An electron in a fourfold-symmetric island with 10 facets

In nm, the crystal is cut out by z ≥ 0, z ≤ 5, x + y ≤ 4 and x + z ≤ 7, with their images under x → −x, y → −y and x ↔ y. Bound the lowest eigenvalue λ of the continuum −∇² with hard walls, and the confinement energy 38.1λ/m meV for an effective mass of m = 0.13 electron masses.

Bounds are rounded outwards (lower ones down, upper ones up). Gaps, percentages and energies in meV come from the printed bounds.

facet | copies | corners | area | distance from (0, 0, 5/2) | copies×area/distance
z = 0 | 1 | (0, −4, 0), (4, 0, 0), (0, 4, 0), (−4, 0, 0) | 32 | 5/2 | 64/5
z = 5 | 1 | (−2, −2, 5), (2, −2, 5), (2, 2, 5), (−2, 2, 5) | 16 | 5/2 | 32/5
x + y = 4 | 4 | (4, 0, 0), (0, 4, 0), (0, 4, 3), (2, 2, 5), (4, 0, 3) | 16√2 | 2√2 | 32
x + z = 7 | 4 | (4, 0, 3), (2, 2, 5), (2, −2, 5) | 4√2 | 9√2/4 | 64/9

The volume is 80/3 + 40/3 + 256/3 + 24 = 448/3, and a ball of that volume has a lower level (Faber–Krahn), so λ ≥ 0.9111. A trial state that is constant on scaled copies of the surface gives λ ≤ π²Σ(area/distance)/(3×volume) ≈ π²×58.311/(3×149.33), at most 1.285.

The section at height z has the area S = 32 for 0 ≤ z ≤ 3 and −4 + 24z − 4z² for 3 ≤ z ≤ 5. By Faber–Krahn in the plane it costs at least V = (2.4048255…)²π/S, so the lowest level of −f″ + Vf is a lower bound. With each slab's least V, integrate −f″ + Vf = 0.969f downwards from f(5) = 0:

down to z | largest S | V ≥ | −f′/f
4.75 | 19.75 | 0.919 | 4.00
4.5 | 23.00 | 0.789 | 1.97
4.25 | 25.75 | 0.705 | 1.27
4 | 28.00 | 0.648 | 0.904
3.75 | 29.75 | 0.610 | 0.662
3.5 | 31.00 | 0.586 | 0.485
3.25 | 31.75 | 0.572 | 0.343
3 | 32.00 | 0.567 | 0.222
2.75 | 32.00 | 0.567 | 0.115
2.5 | 32.00 | 0.567 | 0.013
2.25 | 32.00 | 0.567 | −0.088
2 | 32.00 | 0.567 | −0.194
1.75 | 32.00 | 0.567 | −0.310
1.5 | 32.00 | 0.567 | −0.447
1.25 | 32.00 | 0.567 | −0.618
1 | 32.00 | 0.567 | −0.851
0.75 | 32.00 | 0.567 | −1.21
0.5 | 32.00 | 0.567 | −1.89
0.25 | 32.00 | 0.567 | −3.82
0 | 32.00 | 0.567 | −105

With no node, λ ≥ 0.969. Among states even under x → −x and y → −y, Liu's Crouzeix–Raviart bound (6972 faces) puts the first two levels above 0.943 and 1.88. Given the second, Lehmann–Goerisch turns each Ritz upper bound into a lower one, here with polynomials on 42 tetrahedra:

degree | functions | lower | upper | gap/upper | time
2 | 55 | 1.007 | 1.041 | 3.3% | 10 ms
3 | 186 | 1.0241 | 1.0255 | 0.14% | 30 ms
4 | 442 | 1.02478 | 1.02496 | 0.018% | 50 ms
6 | 1497 | 1.024882 | 1.024904 | 0.0021% | 0.3 s

With 1.024882 ≤ λ ≤ 1.024904, the energy is 300.369 to 300.376 meV, of which Faber–Krahn proves 89% and the slices 95%. The lowest level that is odd under x → −x lies in [1.9698, 1.9711], by the same method, so it is 276.92 to 277.32 meV higher.